Closed walks for free fermions on a tree of eight sites

Each site has one fermion mode, and the number of particles is free. Enclose the lowest eigenvalue E₀ of
  (a) H = (−c₁†c₂ − c₂†c₃ − c₃†c₄ − c₃†c₅ − c₄†c₆ − c₅†c₇ − c₅†c₈ + h.c.)
  (b) H = (−c₁†c₂ + c₂†c₃ + c₃†c₄ − c₃†c₅ − c₄†c₆ − c₅†c₇ − c₅†c₈ + h.c.) − c₁†c₁ + c₂†c₂ + c₃†c₃ + c₄†c₄ + c₅†c₅ − c₆†c₆ + c₇†c₇ + c₈†c₈
  (c) H = (−3c₁†c₂ − 2c₂†c₃ − 2c₃†c₄ − 2c₃†c₅ − 3c₄†c₆ − c₅†c₇ − c₅†c₈ + h.c.)

Bounds, including intermediate ones, are rounded outwards (lower ones down, upper ones up). Percentages come from the rounded numbers as printed.

(a) Let T be the one-particle matrix. Filling its negative levels gives E₀ = (tr T − S)/2, with S = tr |T|. S is bounded through the traces of powers of T, which are sums over closed walks. Here tr T = 0. Applied to each site's unit vector, T, T² and T³ give
  site 1 (and 6, in another order): (0, −1, 0, 0, 0, 0, 0, 0), (1, 0, 1, 0, 0, 0, 0, 0), (0, −2, 0, −1, −1, 0, 0, 0)
  site 2 (and 4): (−1, 0, −1, 0, 0, 0, 0, 0), (0, 2, 0, 1, 1, 0, 0, 0), (−2, 0, −4, 0, 0, −1, −1, −1)
  site 3: (0, −1, 0, −1, −1, 0, 0, 0), (1, 0, 3, 0, 0, 1, 1, 1), (0, −4, 0, −4, −5, 0, 0, 0)
  site 5: (0, 0, −1, 0, 0, 0, −1, −1), (0, 1, 0, 1, 3, 0, 0, 0), (−1, 0, −5, 0, 0, −1, −3, −3)
  site 7 (and 8): (0, 0, 0, 0, −1, 0, 0, 0), (0, 0, 1, 0, 0, 0, 1, 1), (0, −1, 0, −1, −3, 0, 0, 0)
Their squared norms add up to tr T² = 2 + 2·2 + 3 + 3 + 2 = 14, tr T⁴ = 2·2 + 2·6 + 13 + 11 + 2·3 = 46 and tr T⁶ = 2·6 + 2·23 + 57 + 45 + 2·11 = 182. By Hölder's inequality, √((tr T²)³/tr T⁴) ≤ S ≤ √(n tr T²) for n sites. That is √(14³/46) ≤ S ≤ √(8·14), or 7.7234 ≤ S ≤ 10.5831.

By the rows' sums of absolute values, every level has a size x between 0 and 3. Sum over the levels a polynomial that is nonnegative there, and whose only odd power is x:
  (x − 1)²(3 − x)(x + 5) = −x⁴ + 18x² − 32x + 15, so S ≤ (−46 + 18·14 + 15·8)/32 = 163/16 = 10.1875
  (x² − 3x + 2)²(x² + 6x + 11) = x⁶ − 12x⁴ + 75x² − 108x + 44, so S ≤ (182 − 12·46 + 75·14 + 44·8)/108 = 86/9 ≤ 9.5556
  x(x − 2)²(3 − x)(7x² + 49x + 100) = −7x⁶ + 131x⁴ − 1012x² + 1200x, so S ≥ (7·182 − 131·46 + 1012·14)/1200 = 1177/150 ≥ 7.8466
Finally, E₀ = −S/2.

Hence −4.7778 ≤ E₀ ≤ −3.9233, a gap of 22% of the upper bound's depth below the spectrum's mean (at 0). Numerically (uncertified) E₀ ≈ −4.3603, so the upper bound has 51% of the slack.

(b) Here tr T = 4. Applied to each site's unit vector, T, T² and T³ give
  site 1 (and 6): (−1, −1, 0, 0, 0, 0, 0, 0), (2, 0, −1, 0, 0, 0, 0, 0), (−2, −3, −1, −1, 1, 0, 0, 0)
  site 2 (and 4): (−1, 1, 1, 0, 0, 0, 0, 0), (0, 3, 2, 1, −1, 0, 0, 0), (−3, 5, 7, 3, −3, −1, 1, 1)
  site 3: (0, 1, 1, 1, −1, 0, 0, 0), (−1, 2, 4, 2, −2, −1, 1, 1), (−1, 7, 10, 7, −8, −1, 3, 3)
  site 5: (0, 0, −1, 0, 1, 0, −1, −1), (0, −1, −2, −1, 4, 0, −2, −2), (1, −3, −8, −3, 10, 1, −6, −6)
  site 7 (and 8): (0, 0, 0, 0, −1, 0, 1, 0), (0, 0, 1, 0, −2, 0, 2, 1), (0, 1, 3, 1, −6, 0, 4, 3)
So tr T² = 2·2 + 2·3 + 4 + 4 + 2·2 = 22, tr T⁴ = 2·5 + 2·15 + 32 + 30 + 2·10 = 122 and tr T⁶ = 2·16 + 2·104 + 282 + 256 + 2·72 = 922. By Hölder's inequality, √(22³/122) ≤ S ≤ √(8·22), or 9.3423 ≤ S ≤ 13.2665.

Now x ≤ 4:
  (2x − 3)²(4 − x)(x + 7) = −4x⁴ + 139x² − 363x + 252, so S ≤ (−4·122 + 139·22 + 252·8)/363 = 4586/363 ≤ 12.6337
  (x² − 4x + 3)²(x² + 8x + 19) = x⁶ − 23x⁴ + 235x² − 384x + 171, so S ≤ (922 − 23·122 + 235·22 + 171·8)/384 = 2327/192 ≤ 12.1198
  x(x − 2)²(4 − x)(x² + 8x + 18) = −x⁶ + 26x⁴ − 232x² + 288x, so S ≥ (922 − 26·122 + 232·22)/288 = 1427/144 ≥ 9.9097
Finally, E₀ = (4 − S)/2.

Hence −4.0599 ≤ E₀ ≤ −2.9548, a gap of 22% of the upper bound's depth below the spectrum's mean (at 2). Numerically E₀ ≈ −3.8138, so the upper bound has 78% of the slack.

(c) Here tr T = 0. Applied to each site's unit vector, T, T² and T³ give
  site 1 (and 6): (0, −3, 0, 0, 0, 0, 0, 0), (9, 0, 6, 0, 0, 0, 0, 0), (0, −39, 0, −12, −12, 0, 0, 0)
  site 2 (and 4): (−3, 0, −2, 0, 0, 0, 0, 0), (0, 13, 0, 4, 4, 0, 0, 0), (−39, 0, −42, 0, 0, −12, −4, −4)
  site 3: (0, −2, 0, −2, −2, 0, 0, 0), (6, 0, 12, 0, 0, 6, 2, 2), (0, −42, 0, −42, −28, 0, 0, 0)
  site 5: (0, 0, −2, 0, 0, 0, −1, −1), (0, 4, 0, 4, 6, 0, 0, 0), (−12, 0, −28, 0, 0, −12, −6, −6)
  site 7 (and 8): (0, 0, 0, 0, −1, 0, 0, 0), (0, 0, 2, 0, 0, 0, 1, 1), (0, −4, 0, −4, −6, 0, 0, 0)
So tr T² = 2·9 + 2·13 + 12 + 6 + 2 = 64, tr T⁴ = 2·117 + 2·201 + 224 + 68 + 2·6 = 940 and tr T⁶ = 2·1809 + 2·3461 + 4312 + 1144 + 2·68 = 16132. By Hölder's inequality, √(64³/940) ≤ S ≤ √(8·64), or 16.6995 ≤ S ≤ 22.6275.

Now x ≤ 6:
  (2x − 5)²(6 − x)(x + 11) = −4x⁴ + 339x² − 1445x + 1650, so S ≤ (−4·940 + 339·64 + 1650·8)/1445 ≤ 21.5475
  (x² − 6x + 7)²(x² + 12x + 43) = x⁶ − 51x⁴ + 1191x² − 3024x + 2107, so S ≤ (16132 − 51·940 + 1191·64 + 2107·8)/3024 = 851/42 ≤ 20.2620
Finally, E₀ = −S/2.

Hence −10.1310 ≤ E₀ ≤ −8.3497, a gap of 21% of the upper bound's depth below the spectrum's mean (at 0). Numerically E₀ ≈ −9.3034, so the upper bound has 54% of the slack.